Bosons at fillings 1, 3 and 20 of the lowest Landau level, with bare Coulomb repulsion and a contact force

Spinless bosons on the infinite plane are confined to the lowest Landau level, with ν particles per flux quantum. Lengths are in magnetic lengths. The pair potential is v(r) = 5 × 1/r, with transform v̂(k) = 5 × 2π/k. A contact force adds the pseudopotential V₀ = 1. We bound ε, the least interaction energy per particle less the uniform mean field, in this projected model.

Bounds are rounded outwards: lower ones and their terms down, and upper ones (the trial states' energies) up. Gaps and percentages come from the printed numbers.

The guiding centres Rⱼ have a structure factor s = ⟨|Σⱼ exp(ik·Rⱼ)|²⟩/N ≥ 0, averaged over angles and without the mean density's peak. Write x = k² and [f] = ∫s f exp(−x/2) dx. A particle has on average aₘ = 2ν − 2(−1)ᵐ + [Lₘ] ≥ 0 partners of relative angular momentum m, with Laguerre's Lₘ(x). The statistics make aₘ = 0 for odd m. With U = 1 + v̂/(4π), ε = ε₀ + [U]/2, where ε₀ = −½∫U exp(−x/2) dx = −4.134, rounded down. Since s ≥ 0, any W ≤ U has [W] ≤ [U]. A certificate is a W whose moment the constraints bound from below. Interval arithmetic proves each inequality for all x > 0.

ν = 1.
W = −0.447L₁ + 0.084L₃ + 0.051L₄ + 0.019L₅ = −0.293 − 0.104x + 0.748x²/2 − 0.478x³/6 + 0.146x⁴/24 − 0.019x⁵/120 ≤ U

x | 0.5 | 1 | 2 | 4 | 6.5 | 10 | 14
U | 4.536 | 3.500 | 2.768 | 2.250 | 1.981 | 1.791 | 1.668
W | −0.261 | −0.097 | 0.450 | 1.572 | 1.976 | 1.400 | 1.492

So [W] = 0.79 + 0.586ν + 0.051a₄, and ε ≥ −4.134 + 0.688 = −3.446.

ν = 3.
W = −0.35L₁ + 0.05L₃ = −0.3 + 0.2x + 0.15x²/2 − 0.05x³/6 ≤ U

x | 0.5 | 1 | 2 | 4 | 7.4 | 10 | 15
U | 4.536 | 3.500 | 2.768 | 2.250 | 1.919 | 1.791 | 1.645
W | −0.182 | −0.033 | 0.333 | 1.167 | 1.910 | 0.867 | −8.550

So [W] = 0.6 + 0.6ν, and ε ≥ −4.134 + 1.200 = −2.934.

ν = 20. Use the same certificate.

So [W] = 0.6 + 0.6ν, and ε ≥ −4.134 + 6.300 = 2.166.

From above, a condensate with one vortex in each cell of area 2π has ε = νΣU(G²) exp(−G²/2), over nonzero reciprocal vectors. The triangular lattice's first shells, of six each, have G² = 4π/√3 times 1, 3 and 4, where U = 1.928, 1.536 and 1.464. The table sums all shells, unrounded.

State | ν = 1 | ν = 3 | ν = 20
triangular vortex lattice | 0.31 | 0.93 | 6.16
square vortex lattice | 0.36 | 1.08 | 7.17

Optimized lower bounds follow, first from the pair constraints up to a given m, and last with one group of them left out.

Constraints | ν = 1 | ν = 3 | ν = 20 | Time
s ≥ 0 alone | −4.14 | −4.14 | −4.14 | –
m ≤ 1 | −4.14 | −4.14 | −4.14 | 0.09 s
m ≤ 3 | −3.54 | −2.93 | 2.19 | 0.1 s
m ≤ 5 | −3.45 | −2.85 | 2.37 | 0.2 s
m ≤ 7 | −3.45 | −2.85 | 2.37 | 0.3 s
m ≤ 11 | −3.43 | −2.83 | 2.40 | 0.2 s
m ≤ 15 | −3.43 | −2.83 | 2.40 | 0.4 s
m ≤ 19 | −3.43 | −2.83 | 2.40 | 0.3 s
m ≤ 19 without the statistics' zeros | −4.14 | −4.14 | −4.14 | –
m ≤ 19 without aₘ ≥ 0 | −3.52 | −2.91 | 2.32 | –

With gaps relative to |ε₀|:
At ν = 1, −3.43 ≤ ε ≤ 0.31 (90%).
At ν = 3, −2.83 ≤ ε ≤ 0.93 (91%).
At ν = 20, 2.40 ≤ ε ≤ 6.16 (91%).

The first amplitudes at the relaxations' optima are uncertified, and 0 means under 0.0005.

m | 0 | 2 | 4 | 6
pseudopotential Vₘ | 5.43 | 1.66 | 1.21 | 1.00
ν = 1: aₘ with pair constraints | 0.72 | 7.38 | 0 | 4.36
in the best trial state | 2.32 | 6.13 | 0 | 8.57
ν = 3: aₘ with pair constraints | 5.35 | 19.71 | 0 | 20.59
in the best trial state | 6.96 | 18.39 | 0 | 25.71
ν = 20: aₘ with pair constraints | 44.77 | 123.97 | 0 | 165.88
in the best trial state | 46.38 | 122.63 | 0 | 171.42